Contact forces on a line: energy bounds for AAAABB with masses 3 : 2

Particles on a continuous line, at zero total momentum, have H = Σpᵢ²/2mᵢ − Σgᵢⱼ δ(xᵢ − xⱼ), with ħ = 1, masses m_A = 3 and m_B = 2, and couplings g_AA = 2, g_AB = 2 and g_BB = −1. Like particles are bosons. Bound the bottom E of the spectrum of AAAABB, and test its stability.

Bounds given as decimals are rounded outwards (lower ones down, upper ones up), and decimal values of ε down. Percentages come from the printed numbers.

Pairs. If the kinetic energy is shared out as Σaᵢⱼpᵢⱼ², with pᵢⱼ conjugate to xᵢ − xⱼ, each attractive pair contributes at least −g²/4a. With μ the reduced mass, the naive a = 1/(10μ) drops the pairs' overall motion, and Hall and Post's a = (mᵢ + mⱼ)/(2μΣm) does not. Their optimized version also mixes spectators' momenta into each pᵢⱼ (particles are numbered alphabetically). Percentages are gaps to the best upper bound, relative to its size.
The attractive pairs AA and AB get a = (1/15, 1/12) and E ≥ 6 × (−15) + 8 × (−12) = −186 (138%), or a = (1/8, 25/192) and E ≥ 6 × (−8) + 8 × (−192/25) = −2736/25 (40%). With p₁₂ = (p₁ − p₂)/2 and p₁₅ = (p₁ − p₅)/2 + (5/44)(p₂ + p₃ + p₄) + (7/44)p₆, the shares can be a = (0.12374, 0.14375), rounded down, and E ≥ −104.15 (33%).

Orderings. Cut space into the orderings of the particles, and split each contact's g into shares y and y′ for the two orderings that meet there. In one ordering, give the particles numbers u that step up by y from left to right. Completing the squares |∂ᵢΨ + 2mᵢuᵢΨ|², with Σmu shifted to 0, absorbs those shares and leaves the energy ε = −2[Σmu² − (Σmu)²/Σm], so E ≥ min ε. One choice is y = g/2. Another is Barta's, 2mᵢuᵢ = −∂ᵢ ln ψ for ψ = exp(−Σκᵢⱼ|xᵢ − xⱼ|) with κ = μg, and then ε is ψ's local energy. Mirror images are counted together.
Here κ = 3 (AA), 12/5 (AB) and −1 (BB).
ordering | ε for y = g/2 | 2mu from ψ | its ε
AAAABB | −487/8 | −69/5, −39/5, −9/5, 21/5, 53/5, 43/5 | −4597/50
AAABAB | −727/8 | −69/5, −39/5, −9/5, 29/5, 9, 43/5 | −4141/50
AAABBA | −1543/32 | −69/5, −39/5, −9/5, 29/5, 19/5, 69/5 | −4309/50
AABAAB | −183/2 | −69/5, −39/5, 1, 3, 9, 43/5 | −3781/50
AABABA | −799/8 | −69/5, −39/5, 1, 3, 19/5, 69/5 | −3949/50
AABBAA | −44 | −69/5, −39/5, 1, −1, 39/5, 69/5 | −4213/50
ABAAAB | −703/8 | −69/5, −19/5, −3, 3, 9, 43/5 | −3517/50
ABAABA | −96 | −69/5, −19/5, −3, 3, 19/5, 69/5 | −737/10
BAAAAB | −80 | −43/5, −9, −3, 3, 9, 43/5 | −3349/50
Halving is limited by AABABA, where u = (0, 1, 2, 3, 4, 5) and E ≥ −2[145 − 39²/16] = −799/8 (28%). Barta's choice is limited by AAAABB, and gives E ≥ −4597/50 (18%).

Best shares. Maximizing min ε, with y + y′ ≥ g at each contact, is a convex problem, whose solution is rounded here. The last column compares its multipliers with the orderings' probabilities in the best one-term trial state, each rounded so that they add up to 1.
ordering | y | ε | probability
AAAABB | 1, 1, 1, 1.57, −0.5 | −78.22 | 0.149 / 0.135
AAABAB | 1, 1, 1.364, 0.43, 0.627 | −78.25 | 0.141 / 0.135
AAABBA | 1, 1, 1.561, −0.5, 1.373 | −78.23 | 0.092 / 0.086
AABAAB | 1, 1.193, 0.636, 1, 0.739 | −78.20 | 0.145 / 0.147
AABABA | 1, 1.348, 0.439, 0.521, 1.261 | −78.25 | 0.097 / 0.095
AABBAA | 1, 1.479, −0.5, 1.479, 1 | −78.25 | 0.042 / 0.041
ABAAAB | 1.045, 0.807, 1, 1, 0.832 | −78.25 | 0.163 / 0.172
ABAABA | 1.168, 0.652, 1, 0.652, 1.168 | −78.21 | 0.055 / 0.055
BAAAAB | 0.955, 1, 1, 1, 0.955 | −78.22 | 0.116 / 0.134
So E ≥ −78.25, and with six decimals in y, E ≥ −78.23 (0.20%, 0.08 s).

Upper bounds. The state exp(−Σ c × gap between neighbours) is continuous if each rate c depends only on the two groups that the gap separates, and an ordering then has weight Π1/c, as does its mirror image.
Barta's ψ has c = 69/5 (A|AAABB), 43/5 (B|AAAAB), 108/5 (AA|AABB), 88/5 (AB|AAAB), 96/5 (BB|AAAA), 117/5 (AAA|ABB) and 103/5 (AAB|AAB), and the weighted mean of its ε gives E ≤ −77.68. Rates (14, 9, 21, 18, 18, 23, 21) give −77.86, and a sum of six such terms gives −78.07 (5.4 s).

Result. The same method bounds the fragments, whose energies are the break-up thresholds. For the whole cluster, −78.23 ≤ E ≤ −78.07. The thresholds obey E(AAAAB) ≥ −55.14, E(AAABB) ≥ −40.25, E(AAAA) + E(BB) ≥ −30.00 and E(AAAB) + E(AB) ≥ −29.37, and the rest are no lower than the last, so AAAABB is stable by at least 22.